Frustrating spins 3/2 on a vertex-sharing pair of tetrahedra

All 7 sites have spin s = 3/2. H = Σ J Sᵢ·Sⱼ over 12 bonds:
J = 1 on 1–2, 1–3, 1–4, 4–7, 5–7, 6–7
J = x on 2–3, 2–4, 3–4, 4–5, 4–6, 5–6
As x rises from 0, bound the first point x* at which the ground state's total spin changes.

Bounds are rounded outwards (lower ones down, upper ones up), and the intercepts and slopes of the states' lines are rounded up. Percentages come from the printed bounds.

Write H = A + xB. For x ≤ 0, Lieb–Mattis applies to the sublattices {1,7} and {2…6}, of spins 2×3/2 = 3 and 5×3/2 = 15/2, so S = 9/2. Let E be the lowest energy with S = 9/2, and F that of the other 10 sectors. Certified diagonalization (0.2 s) gives, at x = 0:
S | multiplets | energy ≥ | slope ⟨B⟩ ≤
1/2 | 210 | −13.711 | 5.968
3/2 | 364 | −14.440 | 7.839
5/2 | 426 | −15.106 | 9.621
7/2 | 400 | −15.730 | 11.373
9/2 | 315 | −16.320 | 13.108
11/2 | 210 | −12.854 | 13.048
13/2 | 119 | −8.869 | 12.925
15/2 | 56 | −4.260 | 12.814
The 3 sectors left out have energy ≥ 0.963.

Split B into solvable pieces, with S(…) summing spins:
  0.5 S(2,3,4)² ≥ 0.5×(1/2)×(3/2) = 0.375; likewise S(4,5,6)²
Subtract the squares' s(s+1) terms, 3×3.75 = 11.25. So B ≥ 2×0.375 − 11.25 = −10.5. By Weyl, F ≥ −15.73 − 10.5x while E's state at x = 0 gives E ≤ −16.319 + 13.108x, so x* ≥ 0.589/23.608 ≥ 0.0249.

E and F are concave, so they lie above their chords and below their states' lines ⟨A⟩ + x⟨B⟩. The spin holds while one of E's lines is under F's chords, and has changed once one of F's lines is under E's chords. A coarse scan first finds the spin changed at x = 0.5, so start there.
x = 0.5: E ≥ −9.923 with line −15.804 + 11.764x, and F ≥ −11.589 (S = 1/2) with line −10.121 − 2.933x.
  −16.319 + 13.108x minus F's chord is −0.589 at 0 and 1.824 at 0.5, so x* ≥ 0.5×0.589/2.413 ≥ 0.12.
  −10.121 − 2.933x minus E's chord is 6.199 at 0 and −1.6645 at 0.5, so x* ≤ 0.5×6.199/7.8635 ≤ 0.40.
x = 0.3: E ≥ −12.42 with line −16.269 + 12.834x, and F ≥ −12.35 (S = 7/2) with line −15.685 + 11.122x.
  [0, 0.3] is safe: at worst, at 0.3, −12.418 < −12.350.
  −16.269 + 12.834x minus F's chord is −0.0688 at 0.3 and 1.737 at 0.5, so x* ≥ 0.3 + 0.2×0.0688/1.8058 ≥ 0.307.
  −15.685 + 11.122x minus E's chord is 0.0716 at 0.3 and −0.201 at 0.5, so x* ≤ 0.3 + 0.2×0.0716/0.2726 ≤ 0.353.
x = 0.37: E ≥ −11.527 with line −16.213 + 12.669x, and F ≥ −11.77 (S = 5/2) with line −13.179 + 3.811x.
  −16.269 + 12.834x minus F's chord is −0.0688 at 0.3 and 0.24958 at 0.37, so x* ≥ 0.3 + 0.07×0.0688/0.31838 ≥ 0.315.
  −13.179 + 3.811x minus E's chord is 0.3843 at 0.3 and −0.24193 at 0.37, so x* ≤ 0.3 + 0.07×0.3843/0.62623 ≤ 0.343.
x = 0.33: E ≥ −12.0351 with line −16.2504 + 12.7737x, and F ≥ −12.0162 (S = 7/2) with line −15.6698 + 11.0717x.
  [0.3, 0.33] is safe: at worst, at 0.33, −12.035 < −12.017.
  −16.2504 + 12.7737x minus F's chord is −0.018879 at 0.33 and 0.245869 at 0.37, so x* ≥ 0.33 + 0.04×0.018879/0.264748 ≥ 0.3328.
  −15.6698 + 11.0717x minus E's chord is 0.018961 at 0.33 and −0.046271 at 0.37, so x* ≤ 0.33 + 0.04×0.018961/0.065232 ≤ 0.3417.
x = 0.345: E ≥ −11.8438 with line −16.2384 + 12.7384x, and F ≥ −11.8706 (S = 7/2) with line −14.6858 + 8.1603x.
  −16.2504 + 12.7737x minus F's chord is −0.018879 at 0.33 and 0.0271265 at 0.345, so x* ≥ 0.33 + 0.015×0.018879/0.0460055 ≥ 0.3361.
  −14.6858 + 8.1603x minus E's chord is 0.042199 at 0.33 and −0.0266965 at 0.345, so x* ≤ 0.33 + 0.015×0.042199/0.0688955 ≤ 0.3392.
x = 0.338: E ≥ −11.933 with line −16.2442 + 12.7554x, and F ≥ −11.9278 (S = 7/2) with line −14.6925 + 8.1797x.
  [0.33, 0.338] is safe: at worst, at 0.338, −11.932 < −11.928.
  −16.2442 + 12.7554x minus F's chord is −0.0050748 at 0.338 and 0.027013 at 0.345, so x* ≥ 0.338 + 0.007×0.0050748/0.0320878 ≥ 0.3391.

So 0.3391 ≤ x* ≤ 0.3392. The width is 0.029% of the lower end, and Weyl's bound reached 7.3% of that end. To first order in x, S = 7/2 would cross at (−15.73 + 16.32)/(13.108 − 11.373) ≈ 0.340. Classical spins start to cant near 0.333. Further diagonalization finds a ground state with S = 7/2 at x = 0.34; S = 1/2 at x = 0.5; S = 1/2 or 3/2 (tied to rounding) at x = 1; S = 1/2 at x = 1.5 and 2; S = 5/2 at x = 3, 5 and 10.